The hyperfine ground state of a metal ion with 11 nuclei

A spin 1/2, S₁, has H = Σ A S₁·I (model values, MHz) with 1 × ⁵⁹Co (I = 7/2, A = 30), 4 × ¹⁴N (I = 1, A = 20), 4 × ³¹P (I = 1/2, A = 8) and 2 × ³¹P (I = 1/2, A = −12). Bound the lowest energy E₀.

Bounds are rounded outwards (lower ones down, upper ones up), term by term in the sums for δ. Errors come from the printed bounds.

E₀ is at least the sum of the minima of H's parts, and for spins a ≤ b a dot product lies between −a(b+1) and ab. Nucleus by nucleus, E₀ ≥ −30×(1/2)×(7/2 + 1) − 4×20×(1/2)×(1 + 1) − 4×8×(1/2)×(1/2 + 1) − 2×12×(1/2)×(1/2) = −177.5.

Call the groups' total spins S₂ to S₅. A star of bonds has no sign problem, so by Perron–Frobenius the ground state has each at its largest size, K = 7/2 for S₂, 4×1 = 4 for S₃, 4×1/2 = 2 for S₄ and 2×1/2 = 1 for S₅. Lieb–Mattis gives its total spin, S = |7/2 + 4 + 2 − 1 − 1/2| = 8. The collinear state gives E₀ ≤ −(1/2)×(30×7/2 + 20×4 + 8×2 + 12×1) = −106.5, and group by group E₀ ≥ −30×(1/2)×(7/2 + 1) − 20×(1/2)×(4 + 1) − 8×(1/2)×(2 + 1) − 12×(1/2)×1 = −135.5.

Slice the couplings into nested layers, each with one coupling to a sum of spins S(…):
  10 S₁·S₂ ≥ −10×(1/2)×(7/2 + 1) = −22.5
  12 S₁·S(2,3) ≥ −12×(1/2)×(15/2 + 1) = −51
  8 S₁·S(2,3,4) ≥ −8×(1/2)×(19/2 + 1) = −42
  −12 S₁·S₅ ≥ −12×(1/2)×1 = −6
So E₀ ≥ −121.5.

The negative couplings give at least −6, and the positive ones can be treated better. For spin 1/2 and A > 0 the ground state has every group up and the central spin down, mixed with single flip-flops. Its energy is −ΣAK/2 − δ, where the secular equation reads δ = Σ A²K/(2ΣAK + 2δ − A). Here 2ΣAK = 402 and A²K = 30²×7/2 = 3150, 20²×4 = 1600, 8²×2 = 128. The right side falls with δ, so upper and lower bounds alternate, starting from half the largest A:
  δ ≤ 15 gives δ ≥ 3150/402 + 1600/412 + 128/424 ≥ 7.83 + 3.88 + 0.3 = 12.01
  δ ≥ 12.01 gives δ ≤ 3150/396.02 + 1600/406.02 + 128/418.02 ≤ 7.96 + 3.95 + 0.31 = 12.22
  δ ≤ 12.22 gives δ ≥ 3150/396.44 + 1600/406.44 + 128/418.44 ≥ 7.945 + 3.936 + 0.305 = 12.186
  δ ≥ 12.186 gives δ ≤ 3150/396.372 + 1600/406.372 + 128/418.372 ≤ 7.948 + 3.938 + 0.306 = 12.192
So E₀ ≥ −6 − (402/4 + 12.192) = −118.692.

From above, couple spins of sizes a and b to c (a ⊗ b → c), step by step. In a coupled state Sᵢ acts as gᵢS(X) (projection theorem), with g = 1 at first. Joining X to Y adds the energy G times the product S(X)·S(Y), where G = Σ A gᵢgⱼ over the bonds between them:
  Align S(1,5) to 3/2: g = 1/3 for spin 1/2 and 2/3 for spin 1, inner bonds −12×0.5 = −6.
  Align S(2,3) to 15/2: g = 7/15 for spin 7/2 and 8/15 for spin 4.
  S(1,5) with S(2,3), 3/2 ⊗ 15/2 → 6: product (42 − 3.75 − 63.75)/2 = −12.75, G = 30×(1/3)×(7/15) + 20×(1/3)×(8/15) = 74/9, energy −629/6; g scales by (3.75 − 12.75)/42 = −3/14 and 17/14.
  S(1,2,3,5) with S₄, 6 ⊗ 2 → 8: product (72 − 42 − 6)/2 = 12, G = 8×(−1/14) = −4/7, energy −48/7.
So E₀ ≤ −6 − 629/6 − 48/7 = −4943/42, with S = 8.

Diagonalizing 29 states certifies −118.638 ≤ E₀ ≤ −118.637 MHz. Measured from the upper end, and relative to the 12.137 that it gains below the collinear state, the errors are 485% for nuclei, 139% for groups, 24% for layers, 0.45% for δ and 7.8% for the coupled state. At total Sᶻ = 8, ⟨Sᶻ⟩ ≈ −0.437 for S₁, 3.405 for S₂, 3.929 for S₃, 1.988 for S₄ and −0.885 for S₅.